Li₆He¹⁹⁺ as a centred octahedron: a lower bound from the local energy of a combination of Slater functions

An electron moves around these fixed nuclei, with positions (x, y, z) in bohr:
  1: charge 2 at (0, 0, 0)
  2: charge 3 at (1.2, 0, 0)
  3: charge 3 at (0, 1.2, 0)
  4: charge 3 at (−1.2, 0, 0)
  5: charge 3 at (0, −1.2, 0)
  6: charge 3 at (0, 0, 1.2)
  7: charge 3 at (0, 0, −1.2)
E is the ground-state energy. In atomic units, without the constant repulsion between the nuclei, H = −∇²/2 + V, where V is the sum over the nuclei of −(charge)/(distance from the nucleus). Write Δ for ∇².
A variational calculation with many Gaussians gives E ≈ −17.050 (computed). The task is to prove a lower bound without a basis set.

Terms that are alike share a coefficient, and are written as sums:
  Σ is over all the nuclei
  Σ_A is over nucleus 1
  Σ_B is over nuclei 2, 3, 4, 5, 6 and 7
  Σ_K is over the pairs (1, 2), (1, 3), (1, 4), (1, 5), (1, 6) and (1, 7), 1.2 apart
  Σ_L is over the pairs (2, 3), (2, 5), (2, 6), (2, 7), (3, 4), (3, 6), (3, 7), (4, 5), (4, 6), (4, 7), (5, 6) and (5, 7), 1.7 apart
  Σ_T is over the triples (1, 2, 3), (1, 2, 5), (1, 2, 6), (1, 2, 7), (1, 3, 4), (1, 3, 6), (1, 3, 7), (1, 4, 5), (1, 4, 6), (1, 4, 7), (1, 5, 6) and (1, 5, 7)
  Σ_U is over the triples (2, 3, 6), (2, 3, 7), (2, 5, 6), (2, 5, 7), (3, 4, 6), (3, 4, 7), (4, 5, 6) and (4, 5, 7)
Inside a sum, a, b and d are the electron's distances from the first, second and third nucleus. So |∇a| = 1 and Δa = 2/a, and c = ∇a·∇b is the cosine of the angle between the directions to the two nuclei. Also r² = x² + y² + z².

For a positive function P, which may have cusps but no kink across a surface, the local energy of φ = P is
  W = Hφ/φ = V − ΔP/(2P).
For any state ψ, integration by parts gives ⟨ψ|H − W|ψ⟩ = ∫|∇ψ − ψ∇φ/φ|²/2 ≥ 0, so E ≥ inf W (Barta's inequality). If P is a linear combination of fixed functions, W ≥ a given bound is one linear constraint on the coefficients for each point, so the best bound comes from linear programs, and needs no integrals. Only a few constraints are active. Adding a multiple of f to P changes W at the rate ((V − W)f − Δf/2)/P. The sum of these rates, weighted by the active constraints' Lagrange multipliers, is the rate at which the best bound starts to change, so it gives the coefficient's sign. The exception is an f that outgrows P far away, as a negative coefficient would then make P negative. Limits are for ε → 0⁺. Where W diverges, the constraint is that its leading coefficient is not negative, and the rates are those of that coefficient. The rates use the printed coefficients. Multipliers and optimized values are only computed. The multipliers add up to 1, apart from those where W diverges, and negligible ones are left out. “Proved” means that P > 0 and W ≥ the bound were verified for all configurations by interval arithmetic on boxes, with 1/r as a coordinate far away, and with each pole bounded through its coefficient. Proved bounds are rounded down, and the gaps and their percentages come from the bounds and E as printed.

Far away, W tends to −k²/2 if P falls off as exp(−kr), so the bound can only approach E if k ≤ √(−2E) ≈ 5.84. Start with equal orbitals on all the nuclei, P = Σ(exp(−5.5a)). At a nucleus, W has a pole with coefficient 5.5/P minus the charge. For one nucleus of each kind:
  nucleus 1: P ≈ 1.008, coefficient 3.456
  nucleus 2: P ≈ 1.002, coefficient 2.489
No pole is negative, and E ≥ −25.7 is proved, which leaves a gap of 8.7 to the computed E. W is lowest at (0.45, 0.45, 0.45), 0.78 from nucleus 1, which is constraint (1).

Each new term comes from a scan of simple ones, with exponents and constants sized from the variational calculation. Every candidate in turn is added, with all the coefficients roughly optimized, and is set aside if that fails or makes them very large. One of the rest is picked by how close its bound comes to the computed E, with a penalty for a long formula. The other candidates shown are sampled afterwards, favouring those that gain, but leaving out any that beat it or nearly tie. Pairs of the candidates shown are tried too, though some may be skipped. A pair is kept only if it looks clearly better than those tried that include the term picked and have no tiny coefficient. The search also tries dropping a term that it added earlier. These tries are reported only when they are adopted.

Round 1. About 70 candidates are tried for a term βf, including these:
  f = Σ_L((a − b) exp(−5.5a) + (b − a) exp(−5.5b)), Δf = Σ_L((2/a − 2/b − 22 + 11b/a + 30.25a − 30.25b + 11c) exp(−5.5a) + (−2/a + 2/b − 22 + 11a/b − 30.25a + 30.25b + 11c) exp(−5.5b)).
  f = Σ_K(a² exp(−5.5b)), Δf = Σ_K((6 − 11a²/b + 30.25a² − 22ac) exp(−5.5b)). It outgrows P far away, so β ≥ 0.
  f = Σ_K((a + b)² exp(−2.75a − 2.75b)), Δf = Σ_K((4(a + b)/a − 5.5(a + b)²/a + 4(a + b)/b − 5.5(a + b)²/b + 4(1 + c) − 22(1 + c)(a + b) + 15.125(1 + c)(a + b)²) exp(−2.75a − 2.75b)). It outgrows P far away, so β ≥ 0.
  f = Σ_K((a + b) exp(−2.75a − 2.75b)), Δf = Σ_K((2/a − 5.5(a + b)/a + 2/b − 5.5(a + b)/b − 11(1 + c) + 15.125(1 + c)(a + b)) exp(−2.75a − 2.75b)). It outgrows P far away, so β ≥ 0.
  f = Σ_K((b − a) exp(−5.5b)), Δf = Σ_K((−2/a + 2/b − 22 + 11a/b − 30.25a + 30.25b + 11c) exp(−5.5b)).
With all the coefficients optimized again:
  f | rate at (1) | best β | bound
  Σ_L((a − b) exp(−5.5a) + (b − a) exp(−5.5b)) | 12 | 0.12 | −24.2
  Σ_K(a² exp(−5.5b)) | −1.3 | no gain (meaning under about 1% of what is left to gain)
  Σ_K((a + b)² exp(−2.75a − 2.75b)) | 32 | 4.3 | −19.3
  Σ_K((a + b) exp(−2.75a − 2.75b)) | 14 | 24 | −18.4
  Σ_K((b − a) exp(−5.5b)) | 2.5 | 0.62 | −24.3
Keep Σ_K((a + b) exp(−2.75a − 2.75b)), so that P = Σ(exp(−5.5a)) + β Σ_K((a + b) exp(−2.75a − 2.75b)).
With β = 30, E ≥ −18.42 is proved, which leaves a gap of 1.4.
At the optimum, the active constraint is:
  (1) (0, 1.75, 0), 0.55 from nucleus 3: multiplier 1

Round 2. About 70 candidates are tried for a term γf, including these:
  f = Σ_L(exp(−5.5b)/(0.5 + a) + exp(−5.5a)/(0.5 + b)), Δf = Σ_L((−11/(a(0.5 + b)) + 30.25/(0.5 + b) − 2/(b(0.5 + b)²) + 11c/(0.5 + b)² + 2/(0.5 + b)³) exp(−5.5a) + (−11/(b(0.5 + a)) + 30.25/(0.5 + a) − 2/(a(0.5 + a)²) + 11c/(0.5 + a)² + 2/(0.5 + a)³) exp(−5.5b)).
  f = Σ_L((a + b)² exp(−2.75a − 2.75b)), Δf = Σ_L((4(a + b)/a − 5.5(a + b)²/a + 4(a + b)/b − 5.5(a + b)²/b + 4(1 + c) − 22(1 + c)(a + b) + 15.125(1 + c)(a + b)²) exp(−2.75a − 2.75b)). It outgrows P far away, so γ ≥ 0.
  f = Σ_T(exp(−1.9a − 1.9b − 1.9d)).
  f = Σ_K(ab exp(−5a − 5b)), Δf = Σ_K((2a/b + 2b/a − 10a(2 + c) − 10b(2 + c) + 2c + 50ab(1 + c)) exp(−5a − 5b)).
  f = Σ_T(abd exp(−1.9a − 1.9b − 1.9d)).
  f = Σ_U(exp(−1.9a − 1.9b − 1.9d)).
With all the coefficients optimized again:
  f | rate at (1) | best γ | bound
  Σ_L(exp(−5.5b)/(0.5 + a) + exp(−5.5a)/(0.5 + b)) | −0.68 | −0.26 | −18.12
  Σ_L((a + b)² exp(−2.75a − 2.75b)) | 0.29 | 3.4 | −17.60
  Σ_T(exp(−1.9a − 1.9b − 1.9d)) | −0.023 | −37 | −17.87
  Σ_K(ab exp(−5a − 5b)) | −0.00074 | −380 | −18.12
  Σ_T(abd exp(−1.9a − 1.9b − 1.9d)) | 0.049 | 7.2 | −17.83
  Σ_U(exp(−1.9a − 1.9b − 1.9d)) | −0.0085 | −9.9 | −18.33
Keep Σ_L((a + b)² exp(−2.75a − 2.75b)), so that P = Σ(exp(−5.5a)) + β Σ_K((a + b) exp(−2.75a − 2.75b)) + γ Σ_L((a + b)² exp(−2.75a − 2.75b)).
With γ = 3 and β = 15, E ≥ −17.61 is proved, which leaves a gap of 0.56.
At the optimum, the active constraints are:
  (1) (0.22, 0.22, 0.22), 0.38 from nucleus 1: multiplier 0.52
  (2) (0, 1.57, 0), 0.37 from nucleus 3: multiplier 0.48

Round 3. So far k = 5.5. Try other values in P = Σ(exp(−ka)) + β Σ_K((a + b) exp(−0.5ka − 0.5kb)) + γ Σ_L((a + b)² exp(−0.5ka − 0.5kb)), optimizing the coefficients for each:
  k = 4.2: −18.30
  k = 4.6: −18.04
  k = 5: −17.58
  k = 5.4: −17.48
  k = 5.5: −17.60
  k = 5.8: −18.01
Keep k = 5.4, so that P = Σ(exp(−5.4a)) + β Σ_K((a + b) exp(−2.7a − 2.7b)) + γ Σ_L((a + b)² exp(−2.7a − 2.7b)).
With γ = 2 and β = 15, E ≥ −17.5 is proved, which leaves a gap of 0.45.
At the optimum, the active constraints are:
  (1) (0.23, 0.23, 0.23), 0.40 from nucleus 1: multiplier 0.56
  (2) (0, 0, 1.57), 0.37 from nucleus 6: multiplier 0.44

Round 4. About 60 candidates are tried for a term δf, including these:
  f = Σ_T(exp(−1.8a − 1.8b − 1.8d)).
  f = Σ_K((a − b) exp(−5.4a)), Δf = Σ_K((2/a − 10.8(a − b)/a − 2/b + 10.8(c − 1) + 29.16(a − b)) exp(−5.4a)).
  f = Σ_T(abd exp(−1.8a − 1.8b − 1.8d)). It outgrows P far away, so δ ≥ 0.
  f = Σ_L(b² exp(−5.4a) + a² exp(−5.4b)), Δf = Σ_L((6 − 10.8b²/a + 29.16b² − 21.6bc) exp(−5.4a) + (6 − 10.8a²/b + 29.16a² − 21.6ac) exp(−5.4b)).
With all the coefficients optimized again:
  f | rates at (1), (2) | weighted sum | best δ | bound
  Σ_T(exp(−1.8a − 1.8b − 1.8d)) | 0.017, −0.053 | −0.014 | −7.3 | −17.42
  Σ_K((a − b) exp(−5.4a)) | 1.7, 0.012 | 0.96 | 0.081 | −17.40
  Σ_T(abd exp(−1.8a − 1.8b − 1.8d)) | 0.0058, 0.017 | 0.011 | 2.1 | −17.47
  Σ_L(b² exp(−5.4a) + a² exp(−5.4b)) | −0.53, 25 | 11 | 0.018 | −17.35
Keep Σ_L(b² exp(−5.4a) + a² exp(−5.4b)), so that P = Σ(exp(−5.4a)) + β Σ_K((a + b) exp(−2.7a − 2.7b)) + γ Σ_L((a + b)² exp(−2.7a − 2.7b)) + δ Σ_L(b² exp(−5.4a) + a² exp(−5.4b)).
With δ = 0.02, γ = 2 and β = 21.5, E ≥ −17.36 is proved, which leaves a gap of 0.31.
At the optimum, the active constraints are:
  (1) (0.37, 0.37, 0.37), 0.64 from nucleus 1: multiplier 0.84
  (2) (0, 0, 1.03), 0.17 from nucleus 6: multiplier 0.13
  (3) (1.6, 0, 0), 0.40 from nucleus 2: multiplier 0.03

Round 5. About 60 candidates are tried for a term ηf, including these:
  f = Σ_K(exp(−5.4a − 2.7b)), Δf = Σ_K((−10.8/a − 5.4/b + 7.29(5 + 4c)) exp(−5.4a − 2.7b)).
  f = Σ_B(exp(−5.4a)), Δf = Σ_B((29.16 − 10.8/a) exp(−5.4a)).
  f = Σ_T(exp(−1.8a − 1.8b − 1.8d)).
  f = Σ_K(ab exp(−5a − 5b)).
  f = Σ_L((a² − b²) exp(−15a) + (b² − a²) exp(−15b)), Δf = Σ_L((−90a + 30b²/a + 225a² − 225b² + 60bc) exp(−15a) + (30a²/b − 90b − 225a² + 60ac + 225b²) exp(−15b)).
  f = Σ_L((a² − b²) exp(−10a) + (b² − a²) exp(−10b)), Δf = Σ_L((−60a + 20b²/a + 100a² − 100b² + 40bc) exp(−10a) + (20a²/b − 60b − 100a² + 40ac + 100b²) exp(−10b)).
  f = Σ_K(exp(−2.7a − 2.7b)), Δf = Σ_K((−5.4/a − 5.4/b + 14.58(1 + c)) exp(−2.7a − 2.7b)).
With all the coefficients optimized again:
  f | rates at (1), (2), (3) | weighted sum | best η | bound
  Σ_K(exp(−5.4a − 2.7b)) | −0.036, 0.0042, −0.0031 | −0.030 | −2.8 | −17.278
  Σ_B(exp(−5.4a)) | −0.079, 1.2, 0.10 | 0.093 | 1.8 | −17.285
  Σ_T(exp(−1.8a − 1.8b − 1.8d)) | 0.014, −0.016, −0.040 | 0.0085 | 4.0 | −17.329
  Σ_K(ab exp(−5a − 5b)) | −0.0010, −0.0018, −0.00066 | −0.0011 | −60 | −17.302
  Σ_L((a² − b²) exp(−15a) + (b² − a²) exp(−15b)) | 0.00031, 20, 5.6 | 2.8 | 0.0074 | −17.333
  Σ_L((a² − b²) exp(−10a) + (b² − a²) exp(−10b)) | 0.020, 11, 11 | 1.8 | 0.021 | −17.337
  Σ_K(exp(−2.7a − 2.7b)) | −0.032, 0.11, −0.053 | −0.014 | −1.0 | −17.339
Keep Σ_K(exp(−5.4a − 2.7b)), so that P = Σ(exp(−5.4a)) + β Σ_K((a + b) exp(−2.7a − 2.7b)) + γ Σ_L((a + b)² exp(−2.7a − 2.7b)) + δ Σ_L(b² exp(−5.4a) + a² exp(−5.4b)) + η Σ_K(exp(−5.4a − 2.7b)).
With η = −2.8, δ = 0.02, γ = 1.8 and β = 19.7, E ≥ −17.29 is proved, which leaves a gap of 0.24.
At the optimum, the active constraints are:
  (1) (0.47, 0.47, 0.47), 0.81 from nucleus 1: multiplier 0.5
  (2) (0, 0.3, 0), 0.30 from nucleus 1: multiplier 0.35
  (3) (0, 1.01, 0), 0.19 from nucleus 3: multiplier 0.09
  (4) (1.7, 0, 0), 0.50 from nucleus 2: multiplier 0.06
  (5) (ε, 0, 0), on nucleus 1: the coefficient of 1/ε in W, multiplier 0.1

Round 6. About 60 candidates are tried for a term ζf, including these:
  f = Σ_K(exp(−2.7a − 5.4b)), Δf = Σ_K((−5.4/a − 10.8/b + 7.29(5 + 4c)) exp(−2.7a − 5.4b)).
  f = Σ_L(exp(−2.7a − 2.7b)/(a + b)), Δf = Σ_L((−5.4/(a(a + b)) − 5.4/(b(a + b)) + 14.58(1 + c)/(a + b) − 2/(a(a + b)²) − 2/(b(a + b)²) + 10.8(1 + c)/(a + b)² + 4(1 + c)/(a + b)³) exp(−2.7a − 2.7b)).
  f = Σ_K((b² − a²) exp(−10b)), Δf = Σ_K((20a²/b − 60b − 100a² + 40ac + 100b²) exp(−10b)).
With all the coefficients optimized again:
  f | rates at (1), (2), (3), (4), (5) | weighted sum | best ζ | bound
  Σ_K(exp(−2.7a − 5.4b)) | −0.015, −0.0024, 0.24, −0.044, 0.0011 | 0.011 | 0.87 | −17.274
  Σ_L(exp(−2.7a − 2.7b)/(a + b)) | 0.0027, −0.020, 0.062, −0.037, −0.0025 | −0.0025 | −1.9 | −17.275
  Σ_K((b² − a²) exp(−10b)) | 0.00075, −0.00049, 2.6, 1.2, −0.000017 | 0.31 | 0.090 | −17.262
Keep Σ_K((b² − a²) exp(−10b)), so that P = Σ(exp(−5.4a)) + β Σ_K((a + b) exp(−2.7a − 2.7b)) + γ Σ_L((a + b)² exp(−2.7a − 2.7b)) + δ Σ_L(b² exp(−5.4a) + a² exp(−5.4b)) + η Σ_K(exp(−5.4a − 2.7b)) + ζ Σ_K((b² − a²) exp(−10b)).
With ζ = 0.09, η = −2.6, δ = 0.02, γ = 2.07 and β = 22.7, E ≥ −17.27 is proved, which leaves a gap of 0.22.

Round 7. About 60 candidates are tried for a term κf, including these:
  f = Σ_K(exp(−5.4a)/(2 + b)), Δf = Σ_K((−10.8/(a(2 + b)) + 29.16/(2 + b) − 2/(b(2 + b)²) + 10.8c/(2 + b)² + 2/(2 + b)³) exp(−5.4a)).
  f = Σ_A(a² exp(−10a)), Δf = Σ_A((6 − 60a + 100a²) exp(−10a)).
  f = Σ_K(exp(−2.7a − 2.7b)).
  f = exp(−5.4√(1 + r²)), Δf = (29.16r²/(1 + r²) + 5.4r²/((1 + r²)√(1 + r²)) − 16.2/√(1 + r²)) exp(−5.4√(1 + r²)).
  f = Σ_A(a³ exp(−5.4a)), Δf = Σ_A((12a − 43.2a² + 29.16a³) exp(−5.4a)). It outgrows P far away, so κ ≥ 0.
  f = Σ_K((b² − a²) exp(−15b)), Δf = Σ_K((30a²/b − 90b − 225a² + 60ac + 225b²) exp(−15b)).
  f = Σ_K((a + b)² exp(−2.7a − 2.7b)), Δf = Σ_K((4(a + b)/a − 5.4(a + b)²/a + 4(a + b)/b − 5.4(a + b)²/b + 4(1 + c) − 21.6(1 + c)(a + b) + 14.58(1 + c)(a + b)²) exp(−2.7a − 2.7b)).
With all the coefficients optimized again:
  f | best κ | bound
  Σ_K(exp(−5.4a)/(2 + b)) | no gain
  Σ_A(a² exp(−10a)) | 1.3 | −17.259
  Σ_K(exp(−2.7a − 2.7b)) | −2.1 | −17.245
  exp(−5.4√(1 + r²)) | 120 | −17.232
  Σ_A(a³ exp(−5.4a)) | no gain
  Σ_K((b² − a²) exp(−15b)) | no gain
  Σ_K((a + b)² exp(−2.7a − 2.7b)) | 1.8 | −17.210
Keep Σ_K((a + b)² exp(−2.7a − 2.7b)), so that P = Σ(exp(−5.4a)) + β Σ_K((a + b) exp(−2.7a − 2.7b)) + γ Σ_L((a + b)² exp(−2.7a − 2.7b)) + δ Σ_L(b² exp(−5.4a) + a² exp(−5.4b)) + η Σ_K(exp(−5.4a − 2.7b)) + ζ Σ_K((b² − a²) exp(−10b)) + κ Σ_K((a + b)² exp(−2.7a − 2.7b)).
With κ = 1.8, ζ = 0.122, η = −2.6, δ = 0.009, γ = 0.57 and β = 15, E ≥ −17.213 is proved, which leaves a gap of 0.16.
At the optimum, the active constraints are:
  (1) (0, 0.3, 0), 0.30 from nucleus 1: multiplier 0.49
  (2) (0.56, 0.56, 0.56), 0.97 from nucleus 1: multiplier 0.32
  (3) (0, 0.96, 0), 0.24 from nucleus 3: multiplier 0.14
  (4) (0, 1.8, 0), 0.60 from nucleus 3: multiplier 0.05
  (5) (1.2 + ε, 0, 0), on nucleus 2: the coefficient of 1/ε in W, multiplier 0.072
  (6) (ε, 0, 0), on nucleus 1: the coefficient of 1/ε in W, multiplier 0.051

Round 8. About 45 candidates are tried for a term νf, including these:
  f = Σ_K((a − b) exp(−5.4a)).
  f = Σ_K(exp(−2.7a − 2.7b)/(a + b)), Δf = Σ_K((−5.4/(a(a + b)) − 5.4/(b(a + b)) + 14.58(1 + c)/(a + b) − 2/(a(a + b)²) − 2/(b(a + b)²) + 10.8(1 + c)/(a + b)² + 4(1 + c)/(a + b)³) exp(−2.7a − 2.7b)).
  f = Σ_L((a + b) exp(−2.7a − 2.7b)), Δf = Σ_L((2/a − 5.4(a + b)/a + 2/b − 5.4(a + b)/b − 10.8(1 + c) + 14.58(1 + c)(a + b)) exp(−2.7a − 2.7b)).
  f = Σ_L((a² − b²) exp(−15a) + (b² − a²) exp(−15b)).
  f = Σ_L((a² − b²) exp(−10a) + (b² − a²) exp(−10b)).
  f = Σ_A(a² exp(−5.4a)), Δf = Σ_A((6 − 32.4a + 29.16a²) exp(−5.4a)).
  f = Σ_K(exp(−5.4a)/(2 + b)).
With all the coefficients optimized again:
  f | best ν | bound
  Σ_K((a − b) exp(−5.4a)) | 0.076 | −17.186
  Σ_K(exp(−2.7a − 2.7b)/(a + b)) | 1.7 | −17.167
  Σ_L((a + b) exp(−2.7a − 2.7b)) | −2.5 | −17.203
  Σ_L((a² − b²) exp(−15a) + (b² − a²) exp(−15b)) | −0.0051 | −17.199
  Σ_L((a² − b²) exp(−10a) + (b² − a²) exp(−10b)) | −0.026 | −17.199
  Σ_A(a² exp(−5.4a)) | no gain
  Σ_K(exp(−5.4a)/(2 + b)) | −0.46 | −17.193
Keep Σ_K(exp(−2.7a − 2.7b)/(a + b)), so that P = Σ(exp(−5.4a)) + β Σ_K((a + b) exp(−2.7a − 2.7b)) + γ Σ_L((a + b)² exp(−2.7a − 2.7b)) + δ Σ_L(b² exp(−5.4a) + a² exp(−5.4b)) + η Σ_K(exp(−5.4a − 2.7b)) + ζ Σ_K((b² − a²) exp(−10b)) + κ Σ_K((a + b)² exp(−2.7a − 2.7b)) + ν Σ_K(exp(−2.7a − 2.7b)/(a + b)).
With ν = 1.7, κ = 3.48, ζ = 0.13, η = −2, δ = 0.009, γ = 0.08 and β = 11.9, E ≥ −17.17 is proved, which leaves a gap of 0.12.

In all, P = Σ(exp(−5.4a)) + 11.9 Σ_K((a + b) exp(−2.7a − 2.7b)) + 0.08 Σ_L((a + b)² exp(−2.7a − 2.7b)) + 0.009 Σ_L(b² exp(−5.4a) + a² exp(−5.4b)) − 2 Σ_K(exp(−5.4a − 2.7b)) + 0.13 Σ_K((b² − a²) exp(−10b)) + 3.48 Σ_K((a + b)² exp(−2.7a − 2.7b)) + 1.7 Σ_K(exp(−2.7a − 2.7b)/(a + b))
gives E ≥ −17.17. The gap is 0.70% of the binding energy, −E.